Entropy of a four-state model with anisotropic exclusions on the square lattice

Each site of the infinite square lattice is in one of the states a, b, c, d. Neighbours along x may not form the pairs bd or cc, and neighbours along y must form one of the pairs ac, bc, cd, dd, in either order. All allowed configurations have weight 1. Bound κ = lim Z^(1/N), where Z sums these weights on a rectangle of N sites with free boundaries. The entropy per site is ln κ.

Bounds are rounded outwards (lower ones down, upper ones up). Gaps and percentages come from the printed numbers.

Let λₙ and μₙ be the growth factors of Z per row on an open strip and on a cylinder, with rows of n sites along x. Building Z column by column instead uses a matrix S that is symmetric, because the weights are mirror symmetric. Rayleigh's principle for S, with half of a strip as trial vector, gives κ^(n−m) ≥ λₙ/λₘ for odd m < n, and tr Sⁿ gives κⁿ ≤ μₙ for even n (Calkin–Wilf).

Each growth factor is the top eigenvalue of a transfer matrix T. Rows equivalent under spatial symmetry form one class, as do those joined by a slash, which continue alike. Entry (i, j) sums the weights of all rows of class j that can follow one of class i. Rows that are forbidden, or that nothing can follow, are left out.

Strip of 1, on a/b, c, d: T = [0 1 0; 2 0 1; 0 1 1], so λ₁ = 2.
Strip of 2, on ac/bc, ad, cd, dd: T = [2 0 1 0; 0 0 1 0; 2 1 1 1; 0 0 2 1] has the characteristic factor x⁴ − 4x³ + 7x − 2, so λ₂ ≈ 3.4651. Closing it changes nothing, so μ₂ = λ₂.
Strip of 3, on aca/acb/bcb, acd/bcd, ada, adc, add, cac/cbc, cad, cdc, cdd, dad, dcd, ddd: T = [0 0 0 0 0 2 0 1 0 0 0 0; 0 0 0 0 0 2 1 1 1 0 0 0; 0 0 0 0 0 0 0 1 0 0 0 0; 0 0 0 1 0 0 0 0 1 0 0 0; 0 0 0 0 0 0 0 1 1 0 0 0; 4 4 0 0 0 0 0 0 0 0 1 0; 0 2 0 0 0 0 0 0 0 0 1 0; 4 4 1 0 2 0 0 0 0 0 1 1; 0 2 0 1 1 0 0 0 1 0 1 1; 0 0 0 0 0 0 0 0 0 0 1 0; 0 0 0 0 0 2 2 1 2 1 0 1; 0 0 0 0 0 0 0 1 2 0 1 1] maps (18, 25, 7, 5, 11, 34, 14, 43, 25, 6, 36, 25) to (111, 150, 43, 30, 68, 208, 86, 262, 152, 36, 220, 154), so 150/25 ≤ λ₃ ≤ 68/11. Numerically, λ₃ ≈ 6.0939.
Cylinder of 3, on acd, add, cdd, ddd: T = [1 0 1 0; 0 0 1 0; 2 1 2 1; 0 0 3 1] has the characteristic factor x³ − 3x² − 4x + 1, so μ₃ ≈ 3.9488.
Cylinder of 4, on acac/acbc/bcbc, acad, acdc/bcdc, acdd, adad, adcd, addd, cdcd, cddd, dddd: T = [4 0 4 0 0 0 0 1 0 0; 0 0 2 0 0 0 0 1 0 0; 4 1 4 2 0 0 0 1 1 0; 0 0 2 1 0 0 0 1 1 0; 0 0 0 0 0 0 0 1 0 0; 0 0 0 0 0 1 0 0 1 0; 0 0 0 0 0 0 0 1 1 0; 4 2 4 4 1 0 2 1 2 1; 0 0 2 2 0 1 1 1 3 1; 0 0 0 0 0 0 0 2 4 1] maps (128, 49, 155, 65, 19, 11, 29, 198, 103, 86) to (1330, 508, 1612, 676, 198, 114, 301, 2057, 1073, 894), so 114/11 ≤ μ₄ ≤ 198/19. Numerically, μ₄ ≈ 10.396.

Each eigenvalue lies between a Rayleigh quotient and the largest ratio (Tv)ᵢ/vᵢ of a positive vector (Collatz–Wielandt), and what follows uses those enclosures unrounded, or the exact values. The table takes the best m, and gives the least gap so far in ln κ over the entropy, Δ ≈ 0.582 per site. The time at n = 5 includes finding μ₅.
n | m | κ ≥ | κ ≤ | gap/Δ | time
2 | 1 | 1.7325 | 1.8615 | 12% | <0.01 s
3 | 1 | 1.7455 | – | 11% | <0.01 s
4 | 3 | 1.7706 | 1.7957 | 2.4% | <0.01 s
5 | 3 | 1.7744 | – | 2.1% | 0.02 s
6 | 5 | 1.7828 | 1.7906 | 0.75% | 0.07 s
7 | 5 | 1.7842 | – | 0.62% | 0.07 s
8 | 7 | 1.7873 | 1.7899 | 0.25% | 2 s
9 | 7 | 1.7878 | – | 0.20% | 2 s

Parity matters here: μ₃^(1/3) = 1.581 is below κ. Strips and cylinders with rows along y give 1.768 ≤ κ ≤ 1.796 up to n = 6.

Altogether 1.7878 ≤ κ ≤ 1.7899, so 0.5809 ≤ ln κ ≤ 0.5822. Averaging each interaction independently, like Pauling, gives κ ≈ 4 × 13/16 × 7/16 = 1.4219, whose logarithm lies 39% of Δ below the lower bound.